Band minimum with anisotropic spin–orbit coupling, in a hexagonal lattice with plane group p6

A spin-½ particle in the infinite plane has H = p² + 0.6 p₁σy − 0.3 p₂σx + V, where p₁ and p₂ are the components of −i∇ along ∇x and across it (on the side of ∇y), and

V = 0.8 C₁ − 0.5 C₂ + 0.5 C₃
C₁ = cos x + cos y + cos(x − y)
C₂ = cos(3x − 2y) + cos(2x + y) + cos(x − 3y)
C₃ = cos 3x + cos 3y + cos(3x − 3y)

The coordinates are the phases bᵢ·r of the cell's reciprocal basis, so ∇² = ∂x² + ∂x∂y + ∂y², with energies in units of ħ²b₁²/2m. Reciprocal vectors G = (h, j) have integer entries, and |G|² = h² + hj + j². Bound its least energy E₁ over all Bloch vectors. Γ is the point k = 0.

Bounds are rounded outwards (lower ones down, upper ones up), and squared distances are rounded up. Percentages come from the printed numbers.

Term by term V ≥ −(0.8×3 + 0.5×3 + 0.5×3) = −5.4, and subdividing the cell proves V ≥ v = −2.51. First bound E₀, the least energy of p² + V, whose eigenfunction is positive and so fully symmetric.

function | t = p² | mean square
f₁ = 1 | 0 | 1
f₂ = cos x + cos y + cos(x − y) | 1 | 3/2
f₃ = cos(2x − y) + cos(x − 2y) + cos(x + y) | 3 | 3/2
f₄ = cos 2x + cos 2y + cos(2x − 2y) | 4 | 3/2
f₅ = cos(3x − y) + cos(2x − 3y) + cos(x + 2y) | 7 | 3/2
f₆ = cos(3x − 2y) + cos(2x + y) + cos(x − 3y) | 7 | 3/2
f₇ = cos 3x + cos 3y + cos(3x − 3y) | 9 | 3/2
f₈ = cos(4x − 2y) + cos(2x − 4y) + cos(2x + 2y) | 12 | 3/2
f₉ = cos(4x − y) + cos(3x − 4y) + cos(x + 3y) | 13 | 3/2
f₁₀ = cos(4x − 3y) + cos(3x + y) + cos(x − 4y) | 13 | 3/2
f₁₁ = cos 4x + cos 4y + cos(4x − 4y) | 16 | 3/2

C₁f₁ = f₂
C₂f₁ = f₆
C₃f₁ = f₇
Vf₁ = 0.8 f₂ − 0.5 f₆ + 0.5 f₇
C₁f₂ = (3/2) f₁ + f₂ + f₃ + (1/2) f₄
C₂f₂ = (1/2) f₃ + (1/2) f₄ + (1/2) f₅ + (1/2) f₇ + (1/2) f₈ + (1/2) f₁₀
C₃f₂ = (1/2) f₄ + (1/2) f₅ + (1/2) f₆ + (1/2) f₉ + (1/2) f₁₀ + (1/2) f₁₁
Vf₂ = 1.2 f₁ + 0.8 f₂ + 0.55 f₃ + 0.4 f₄ + 0.25 f₆ − 0.25 f₇ − 0.25 f₈ + 0.25 f₉ + 0.25 f₁₁

Orthogonal to f₁ and f₂, p² + V ≥ t + v ≥ 3 − 2.51 = 0.49. So E = −0.642 is a lower bound if the Schur complement of p² + V − E on f₁ and f₂ is nonnegative. Each other function lowers that by at most the product of its couplings over t + v − E, which leaves [[a, b], [b, c]], with
a = 0.642 − 0.375/5.132 − 0.375/7.132 ≥ 0.5163
c = 3.663 − 0.45375/1.132 − 0.24/2.132 − 0.09375/5.132 − 0.09375/7.132 − 0.09375/10.132 − 0.09375/11.132 − 0.09375/14.132 ≥ 3.0938
|b| = |1.2 + 0.1875/5.132 + 0.1875/7.132| ≤ 1.2629
As a > 0 and ac ≥ b², E₀ ≥ −0.642. From above, f₁ + u f₂ has energy (2.4 u + 2.7 u²)/(1 + 1.5 u²), and u = −0.36 gives E₀ ≤ −0.430. More functions give −0.55677 ≤ E₀ ≤ −0.55676.

Without V the least energy is min [p² − 0.6 |p|] = −0.09, so E₁ ≥ −2.6000. Multiplying the minimizing spinor plane wave by that eigenfunction gives E₁ ≤ E₀ − 0.09 ≤ −0.6467. Completing squares, H = (p₁ + 0.3σy)² + (p₂ − 0.15σx)² − 0.1125 + V. A gauge field, even a matrix one, can't bring the kinetic energy below that of the spinor's modulus, so this diamagnetic inequality gives E₁ ≥ E₀ − 0.1125 ≥ −0.6693. Or give a share s of p² to the spin terms and the rest to V, and add the two parts' least energies. These rows include the best of s = 0.1, 0.2, …, 0.9:

s | spin part ≥ | lattice part ≥ | E₁ ≥
0.2 | −0.4500 | −0.6222 | −1.0722
0.4 | −0.2250 | −0.7103 | −0.9353
0.6 | −0.1500 | −0.8443 | −0.9943

V's symmetries that keep the two axes, with the spin turned to match, and time reversal leave 1/2 of the zone, a quadrilateral with corners (2/3, −1/3), (1/3, 1/3), (1/3, −2/3) and (−1/3, 2/3). Keep 374 spinor waves, and use H ≥ p² − 0.6 |p| − 2.51 on the rest, with |p| ≥ |G| − max |k|, in a Schur complement at energy 0.4, to get a lower matrix. Cut the domain into cells, and let μ be the lower matrix's least eigenvalue at k, which is at most the lowest band there. For any point c, μ − |k − c|² is concave in k, so its least value at the corners bounds the whole cell. With rounded entries, eight triangles give E₁ ≥ −0.6959:

corners | μ there | c | squared distance to c | least difference
(1/6, 1/6), (0, 0), (−1/3, 2/3) | −0.6422, −0.5898, −0.6151 | (−0.09, 0.36) | 0.0537, 0.1053, 0.0787 | −0.6959
(1/6, 1/6), (0, 1/2), (−1/3, 2/3) | −0.6422, −0.5615, −0.6151 | (−0.06, 0.39) | 0.0507, 0.0223, 0.0757 | −0.6929
(1/6, 1/6), (1/3, 1/3), (0, 1/2) | −0.6422, −0.6151, −0.5615 | (0.22, 0.22) | 0.0086, 0.0386, 0.0652 | −0.6537
(1/2, −1/2), (1/3, −2/3), (0, 0) | −0.5615, −0.6151, −0.5898 | (0.18, −0.36) | 0.0772, 0.0706, 0.0972 | −0.6870
(1/2, 0), (1/3, 1/3), (1/6, 1/6) | −0.6248, −0.6151, −0.6422 | (0.3, 0.15) | 0.0325, 0.0409, 0.0159 | −0.6581
(2/3, −1/3), (0, 0), (1/6, 1/6) | −0.6151, −0.5898, −0.6422 | (0.36, −0.09) | 0.0787, 0.1053, 0.0537 | −0.6959
(2/3, −1/3), (1/2, −1/2), (0, 0) | −0.6151, −0.5615, −0.5898 | (0.36, −0.18) | 0.0706, 0.0772, 0.0972 | −0.6870
(2/3, −1/3), (1/2, 0), (1/6, 1/6) | −0.6151, −0.6248, −0.6422 | (0.39, −0.06) | 0.0757, 0.0223, 0.0507 | −0.6929

Ritz's value at about (0.302, 0), found by the bisection below, gives E₁ ≤ −0.652856. The slack is the distance to the best upper bound, as a share of E₀ − E₁ ≈ 0.0961. Now bisect the worst cell repeatedly, each half keeping its parent's bound if that is better. Here the corner values and distances aren't rounded.

method | E₁ ≥ | slack | time
diamagnetic | −0.6693 | 17% | –
sharing, s = 0.4 | −0.9353 | 294% | –
two triangles | −0.9484 | 308% | 0.4 s
eight triangles | −0.6948 | 44% | 2.5 s
30 triangles | −0.6540 | 1.2% | 9.7 s
120 triangles | −0.652858 | 0.0021% | 35 s

So −0.652858 ≤ E₁ ≤ −0.652856. At Γ the band is at least −0.5898, so the minimum isn't there. The spin terms gain between 1.06 and 1.07 times what they do without V. At other couplings:

spin–orbit terms times | E₀ − E₁ | without V | a near-best k
0.5 | [0.0240, 0.0241] | 0.0225 | (0.15, 0.001)
1 | [0.0960, 0.0961] | 0.0900 | (0.30, 0)
1.5 | [0.2239, 0.2240] | 0.2025 | (0.57, −0.15)